Ground state of 3 logarithmic charges on the interval (0, 1) beside 2 fixed charges

3 classical unit charges move on the interval (0, 1), with the pair energy −ln|x − x′|. Each also has the energy U(x) = −(3/2) ln|x| − 2 ln|x − 1|, from a charge 3/2 fixed at 0 and a charge 2 fixed at 1. Find the lowest energy E₀, and how close small clusters come to it from below.

Bounds are rounded outwards (lower ones down, upper ones up). Gaps come from the printed bounds.

With the order fixed, every term is convex, so the energy lies above its tangent plane and a stationary point is that sector's minimum. Following Stieltjes, let y = Π(x − x_i). The force on x_i from the other mobile charges is y″/(2y′), and must equal U′ = −(3/2)/x − 2/(x − 1). So (x² − x)y″ + (7x − 3)y′ vanishes at all 3 zeros of y, and is a multiple of y. The leading power fixes the factor as 27.

The operator acts as x ↦ 7x − 3, x² ↦ 16x² − 8x, x³ ↦ 27x³ − 15x². Matching powers from the top, each coefficient is the one before times −15/11, −2/5, −1/9, so y is proportional to the shifted Jacobi polynomial 33x³ − 45x² + 18x − 2, with zeros at 0.185, 0.448, 0.731.

The energy needs only symmetric functions. The discriminant Π(x_i − x_j)² is 2³·3·11⁻⁴, while |y(0)| = 2·3⁻¹·11⁻¹ and |y(1)| = 2²·3⁻¹·11⁻¹. So
E₀ = −7 ln 2 + 3 ln 3 + 5.5 ln 11,
which lies between 11.632230 and 11.632231.

Cluster bounds, for comparison. Averaging over all subsets of m charges, E is 6/(m(m − 1)) times the mean energy of a subset in the weaker field tU, with t = (m − 1)/2. The same equation gives a subset's minimum. The last column is the gap per pair, relative to the unit coupling.
m | t | polynomial | best positions | minimum | factor | lower bound | gap
2 | 1/2 | 33x² − 30x + 5 | 0.22, 0.689 | 3.58856 | 3 | 10.765 | 29%